A rational local energy for a sech-type well on the line

(a) A particle on the line has H = −d²/dx² + V with V = −4 sech²x + 2 sech⁴x (ħ²/2m = 1). E₀ is its lowest energy. Bound E₀ by Barta's inequality, with a polynomial factor in the positive function, and by a trial state.
(b) As in (a), with V = −12 sech²x + 2 sech⁴x.
(c) As in (a), with V = −36 sech²x + 2 sech⁴x.

Bounds are rounded outwards (lower ones down, upper ones up). Gaps and percentages come from the rounded numbers as printed.

(a) The ground state has no node, so work among even states. Put y = sech²x ∈ (0, 1], so that y′ = −2y tanh x, tanh²x = 1 − y and V = 2y² − 4y.

If ψ > 0 and U = Hψ/ψ, the energy of any gψ is ∫ψ²(g′² + Ug²), so E₀ ≥ inf U.

Take ψ = φ = (sech x)^(2/3). Then
  ψ′/φ = −(2/3) tanh x
  ψ″/φ = 4/9 − 10y/9
  U = −4/9 − 26y/9 + 2y²
  U + 3/2 = 19/18 − 26y/9 + 2y² = 2(y − 13/18)² + 1/81 ≥ 0
so E₀ ≥ −3/2 = −1.5.

Take ψ = (1 − 3y/16 + y²/80)φ with φ = (sech x)^(9/8). Then
  ψ′/φ = (−9/8 + 75y/128 − 41y²/640) tanh x
  ψ″/φ = 81/64 − 4323y/1024 + 1757y²/640 − 2009y³/5120
  U = (−81/64 + 227y/1024 + 3y²/640 − 167y³/5120 + y⁴/40)/(1 − 3y/16 + y²/80)
  (80 − 15y + y²)(U + 637/500) = 67/100 − 2201y/1600 + 1649y²/1000 − 167y³/64 + 2y⁴ = (y − 2/3)²(1673/2000 + 11y/192 + 2y²) + (671/2250 − 61723y/216000) ≥ 0
so E₀ ≥ −637/500 = −1.274.

Upper bound. The mean energy of any trial state is at least E₀. The state ψ = (sech x)^a has ⟨yⁿ⁺¹⟩/⟨yⁿ⟩ = 2(a + n)/(2a + 2n + 1), and kinetic energy a²/(2a + 1). So ⟨H⟩ = a²/(2a + 1) − 8a/(2a + 1) + 8a(a + 1)/((2a + 1)(2a + 3)), which has a minimum near a = 0.978, and a = 1 gives E₀ ≤ 1/3 − 8/3 + 16/15 = −19/15 < −1.2666.

So −1.2740 ≤ E₀ ≤ −1.2666, a gap of 1.0% of the zero-point energy (0.730). Numerically (uncertified) E₀ ≈ −1.27050. On the same scale the lower bounds −1.5000 and −1.2740 miss it by 31% and 0.48%, and the upper by 0.53%.

(b) Put y = sech²x ∈ (0, 1], so that y′ = −2y tanh x, tanh²x = 1 − y and V = 2y² − 12y.

Take ψ = φ = (sech x)^(5/2). Then
  ψ′/φ = −(5/2) tanh x
  ψ″/φ = 25/4 − 35y/4
  U = −25/4 − 13y/4 + 2y²
  U + 969/128 = 169/128 − 13y/4 + 2y² = 2(y − 13/16)² ≥ 0
so E₀ ≥ −969/128 > −7.5704.

Take ψ = (1 − y/10)φ with φ = (sech x)^(68/25). Then
  ψ′/φ = (59y/125 − 68/25) tanh x
  ψ″/φ = 4624/625 − 38582y/3125 + 8437y²/3125
  U = (−4624/625 + 1082y/3125 + 1563y²/3125 − y³/5)/(1 − y/10)
  (10 − y)(U + 14263/1900) = 5151/4750 − 192111y/47500 + 3126y²/625 − 2y³ = (y − 7/10)²(1376/625 − 2y) + 3347/593750 + 4227y/237500 ≥ 0
so E₀ ≥ −14263/1900 > −7.5069.

Upper bound. The state ψ = (sech x)^a has ⟨yⁿ⁺¹⟩/⟨yⁿ⟩ = 2(a + n)/(2a + 2n + 1), and kinetic energy a²/(2a + 1). So ⟨H⟩ = a²/(2a + 1) − 24a/(2a + 1) + 8a(a + 1)/((2a + 1)(2a + 3)), which has a minimum near a = 2.59, and a = 13/5 gives E₀ ≤ 169/155 − 312/31 + 1872/1271 = −47671/6355 < −7.5013.

So −7.5069 ≤ E₀ ≤ −7.5013, a gap of 0.22% of the zero-point energy (2.50). Numerically (uncertified) E₀ ≈ −7.50179. On the same scale the lower bounds −7.5704 and −7.5069 miss it by 2.7% and 0.20%, and the upper by 0.020%.

(c) Put y = sech²x ∈ (0, 1], so that y′ = −2y tanh x, tanh²x = 1 − y and V = 2y² − 36y.

Take ψ = φ = (sech x)^(26/5). Then
  ψ′/φ = −(26/5) tanh x
  ψ″/φ = 676/25 − 806y/25
  U = −676/25 − 94y/25 + 2y²
  U + 3601/125 = 221/125 − 94y/25 + 2y² = 2(y − 47/50)² + 1/1250 ≥ 0
so E₀ ≥ −3601/125 = −28.808.

Take ψ = (1 − y/16)φ with φ = (sech x)^(107/20). Then
  ψ′/φ = (147y/320 − 107/20) tanh x
  ψ″/φ = 11449/400 − 239033y/6400 + 24549y²/6400
  U = (−11449/400 + 8633y/6400 + 2651y²/6400 − y³/8)/(1 − y/16)
  (16 − y)(U + 5757/200) = 13/5 − 2881y/400 + 2651y²/400 − 2y³ = (y − 9/10)²(2709/944 − 2y) + (931/5900)(y − 37/28)² ≥ 0
so E₀ ≥ −5757/200 = −28.785.

Upper bound. The state ψ = (sech x)^a has ⟨yⁿ⁺¹⟩/⟨yⁿ⟩ = 2(a + n)/(2a + 2n + 1), and kinetic energy a²/(2a + 1). So ⟨H⟩ = a²/(2a + 1) − 72a/(2a + 1) + 8a(a + 1)/((2a + 1)(2a + 3)), which has a minimum near a = 5.25, and a = 21/4 gives E₀ ≤ 441/184 − 756/23 + 350/207 = −47663/1656 < −28.78200.

So −28.78500 ≤ E₀ ≤ −28.78200, a gap of 0.057% of the zero-point energy (5.22). Numerically (uncertified) E₀ ≈ −28.782047. On the same scale the lower bounds −28.80800 and −28.78500 miss it by 0.50% and 0.057%, and the upper by under 0.001%.